Lowest energy at 6 flux quanta per cell in a rectangular lattice with plane group p2mm

A spinless charge in the infinite plane has H = (−i∇ − A)² + V, with

V = −0.1 C₁ − 0.05 C₂ − 0.05 C₃
C₁ = cos y
C₂ = cos x
C₃ = cos x cos y

The coordinates are the phases bᵢ·r of the cell's reciprocal basis, so ∇² = ∂x² + 0.5∂y², with energies in units of ħ²b₁²/2m. Reciprocal vectors G = (h, j) have integer entries, and |G|² = h² + 0.5j². Lengths are in units of 1/b₁. The field B = curl A is uniform, and B times the cell's area is 2π × 6. Bound the bottom E₀ of the spectrum.

Bounds are rounded outwards (lower ones down, upper ones up) unless marked ≈, and the factors exp(−X/2) and √(1 − exp(−X)) below are rounded up. Percentages come from the printed numbers.

The cell's area is 4π²/√0.5, so B ≈ 0.6752372, and without V the Landau levels are (2n + 1)B. Term by term, V ≥ v = −(0.1×1 + 0.05×1 + 0.05×1) = −0.2. Hence E₀ ≥ B + v ≥ 0.475. By the diamagnetic inequality, E₀ is also at least its value with no field, which plane waves put above −0.012. To mix the two, let K = (−i∇ − A)² ≥ B and write H = 0.9K + (0.1K + V). The bracket is at least the bottom of −0.1∇² + V, which plane waves put above −0.085. So E₀ ≥ 0.9B − 0.085 ≥ 0.522, better than either.

Let P project on the lowest Landau level. It turns a wave exp(iG·r) into exp(−X/2) times a unitary, with X = |G|²/2B. These are the waves of V and V²:

wave | G² | sum of coefficients' sizes ≤ | X | exp(−X/2) ≤
C₁ | 0.5 | 1 | 0.370 | 0.832
C₂ | 1 | 1 | 0.740 | 0.691
C₃ | 1.5 | 1 | 1.1107 | 0.574
C₄ = cos 2y | 2 | 1 | 1.481 | 0.477
C₅ = cos x cos 2y | 3 | 1 | 2.22 | 0.330
C₆ = cos 2x | 4 | 1 | 2.96 | 0.228
C₇ = cos 2x cos y | 4.5 | 1 | 3.3322 | 0.189
C₈ = cos 2x cos 2y | 6 | 1 | 4.44 | 0.109

So ‖PVP‖ ≤ 0.1×0.832 + 0.05×0.691 + 0.05×0.574 = 0.14645. Each wave leaks out of the level with amplitude √(1 − exp(−X)), so the squared coupling to higher levels is at most (0.1×0.557 + 0.05×0.724 + 0.05×0.819)² ≤ 0.0177. It's also at most ‖PV²P‖, and
V² = 0.006875 + 0.0025 C₁ + 0.005 C₂ + 0.01 C₃ + 0.005625 C₄ + 0.005 C₅ + 0.001875 C₆ + 0.0025 C₇ + 0.000625 C₈
makes that at most 0.006875 + 0.0025×0.832 + 0.005×0.691 + 0.01×0.574 + 0.005625×0.477 + 0.005×0.33 + 0.001875×0.228 + 0.0025×0.189 + 0.000625×0.109 ≤ 0.0235. The two blocks of H are at least B − 0.14645 ≥ 0.5287 and 3B + v ≥ 1.8257. The 2×2 matrix with that diagonal and squared coupling 0.0177 gives E₀ ≥ 0.515, which is no improvement. From above, the level's Gaussian state damps each wave by exp(−X). Centred at (0, 0)π, where C₁ ≈ 1.00, C₂ ≈ 1.00 and C₃ ≈ 1.00, it gives E₀ ≤ 0.566.

The unitaries for (1, 0) and (0, 1) commute up to exp(±2πi × 1/6), so they reduce to 6×6 clock and shift matrices, times phases exp(iθ₁) and exp(iθ₂). Now let P keep N levels. At each θ, Ritz's method gives an upper bound. Any E < (2N + 1)B + v is a lower one if no eigenvalue falls below it on subtracting [PV²P − (PVP)²]/[(2N + 1)B + v − E] (Schur). The best state's energy is stationary in θ, so a grid of half-spacing δ misses it by at most ½Σ|V(G)|(|h| + |j|)²δ² ≈ 0.175δ², an allowance that the lower bounds include.

N | (2N + 1)B + v | E₀ ≥ | E₀ ≤ | width/(B − E₀) | allowance for θ | time
1 | 1.83 | 0.5621 | 0.5656 | 3.1% | 1.6×10⁻⁵ | 0.8 s
2 | 3.18 | 0.56265 | 0.56295 | 0.27% | 1.6×10⁻⁵ | 0.8 s
4 | 5.88 | 0.562682 | 0.562702 | 0.018% | 1.6×10⁻⁵ | 1.2 s

So 0.562682 ≤ E₀ ≤ 0.562702, and the lattice lowers the energy by between 0.112535 and 0.112556. The lowest level's upper bound alone finds 97% of the proved 0.112535. At other fields:

flux quanta | B | E₀ | B − E₀
0 | 0 | [−0.012, −0.011] | [0.011, 0.012]
3 | 0.3376 | [0.258, 0.259] | [0.078, 0.080]
6 | 0.6752372 | [0.562682, 0.562702] | [0.112535, 0.112556]
12 | 1.3505 | [1.203, 1.204] | [0.146, 0.148]